Where are the electrons of Xe⁴⁰⁺?

Xe⁴⁰⁺ (silicon-like xenon) has 14 electrons and a fixed nucleus, with H = Σᵢ(−½∇ᵢ² − 54/rᵢ) + W (continuum, nonrelativistic, atomic units), where W sums 1/rᵢⱼ over 91 pairs. Let n count the electrons within R of the nucleus. Bound ⟨n⟩ in an exact ground state, of energy E, for R = 0.039, 0.13, 0.18 and 0.34 bohr.

Bounds are rounded outwards (lower ones down, upper ones up). The gap and percentages come from the printed numbers.

The Hartree–Fock determinant [Ne] 3s² 3p² ³P gives E ≤ −5821.5. So for any number t, a lower bound L on H + tn gives, in the ground state, t⟨n⟩ ≥ L − E ≥ L + 5821.5. Smearing the 14 electrons to Gaussians of width s lowers their repulsion, and their difference from a screening charge (charges q shaped like exp(−r²/a²)) has a positive Coulomb energy. Dropping that square gives Onsager's inequality W ≥ Σᵢu(rᵢ) − D, with u(r) = maxₛ[Σq erf(r/√(a² + s²))/r − 1/(√(2π)s)] and D = ΣΣqq′/√(π(a² + a′²)). That leaves independent electrons, whose lowest levels we add up. At t = 0, (q, a) = (1.8, 0.028), (6.8, 0.085), (5.4, 0.24) gives D ≤ 674.12 (the unrounded sum of self-energies near 46.2, 217, 48.5 and cross terms near 154, 45.4, 163). At a few radii, with one term for each Gaussian and the smeared electron's self-energy last, adding the terms as rounded:

r | best s | u(r) | screened charge 54 − ru
0.02 | 0.021 | 52 + 86 + 25 − 19 = 144 | 51.1
0.05 | 0.030 | 32.9 + 77.1 + 24.8 − 13.3 = 121.5 | 47.9
0.1 | 0.048 | 17.8 + 58.0 + 23.6 − 8.3 = 91.1 | 44.9
0.2 | 0.091 | 9.0 + 33.2 + 19.7 − 4.4 = 57.5 | 42.5
0.5 | 0.24 | 3.59 + 13.53 + 10.40 − 1.66 = 25.86 | 41.1

Lower bounds on the filled levels of −½∇² − 54/r + u are 1s² −1319.75, 2s² −276.44, 2p⁶ −267.84, 3s² −110.60, 3p² −107.39, so E ≥ −5235.40 − 674.12 ≥ −5909.6. That gap, 88.1 or 1.5% of the upper bound's size, gets divided by t, so t can't be small, while a large t distorts the atom.

The term tn is a barrier of radius R for t > 0, which bounds the count from below, and a well for t < 0, which bounds it from above. The screening is refitted each time. The table has the best t tried from a round series, and, if that gives information, a smaller and a larger one.

R | t | L | count
0.039 | 200 | −5518.4 | ≥ 1.5
0.039 | 500 | −4979.5 | ≥ 1.6
0.039 | 1000 | −4248.4 | ≥ 1.5
0.039 | −200 | −6329.0 | ≤ 2.6
0.039 | −500 | −7021.2 | ≤ 2.4
0.039 | −1000 | −8425.3 | ≤ 2.7
0.13 | 50 | −5505.9 | ≥ 6.3
0.13 | 100 | −5132.9 | ≥ 6.8
0.13 | 200 | −4546.4 | ≥ 6.3
0.13 | −50 | −6336.1 | ≤ 10.3
0.13 | −100 | −6785.1 | ≤ 9.7
0.13 | −200 | −7810.1 | ≤ 10.0
0.18 | 70 | −5226.0 | ≥ 8.5
0.18 | 150 | −4502.8 | ≥ 8.7
0.18 | 300 | −3733.7 | ≥ 6.9
0.18 | −50 | −6438.4 | ≤ 12.4
0.18 | −100 | −7035.2 | ≤ 12.2
0.18 | −200 | −8305.1 | ≤ 12.5
0.34 | 30 | −5528.4 | ≥ 9.7
0.34 | 70 | −5063.4 | ≥ 10.8
0.34 | 150 | −4227.1 | ≥ 10.6
0.34 | −1000 | −19834.7 | ≤ 14.1 (no information)

For the barrier of height 150 and radius 0.18, (q, a) = (1.9, 0.03), (5.3, 0.093), (6.7, 0.27) gives D ≤ 544.30 and, per electron, the lower bounds 1s² −1189.36, 2s² −165.03, 2p⁶ −147.78, 3s² −92.14, 3p² −89.38, so H + tn ≥ −3958.50 − 544.30 ≥ −4502.8. Hence ⟨n⟩ ≥ (−4502.8 + 5821.5)/150 ≥ 8.7.

For the well of depth 100 and radius 0.18, (q, a) = (1.8, 0.028), (7.2, 0.088), (5, 0.16) gives D ≤ 786.85 and, per electron, the lower bounds 1s² −1408.14, 2s² −360.36, 2p⁶ −354.28, 3d⁴ −146.40, so H + tn ≥ −6248.28 − 786.85 ≥ −7035.2. Hence ⟨n⟩ ≤ (−7035.2 + 5821.5)/(−100) ≤ 12.2.

Taking the best rows, and that the count lies between 0 and 14:

R | subshells with ⟨r⟩ < R | determinant's count | certified count | enclosed charge 54 − ⟨n⟩
0.039 | 1s | 2.0 | 1.6 to 2.4 | 51.6 to 52.4
0.13 | 1s 2s 2p | 8.3 | 6.8 to 9.7 | 44.3 to 47.2
0.18 | 1s 2s 2p | 9.9 | 8.7 to 12.2 | 41.8 to 45.3
0.34 | 1s 2s 2p 3s 3p | 13.0 | 10.8 to 14.0 | 40.0 to 43.2

The intervals span 40%, 35%, 35% and 25% of the determinant's counts. On average at most 3.2 electrons lie beyond 0.34 bohr.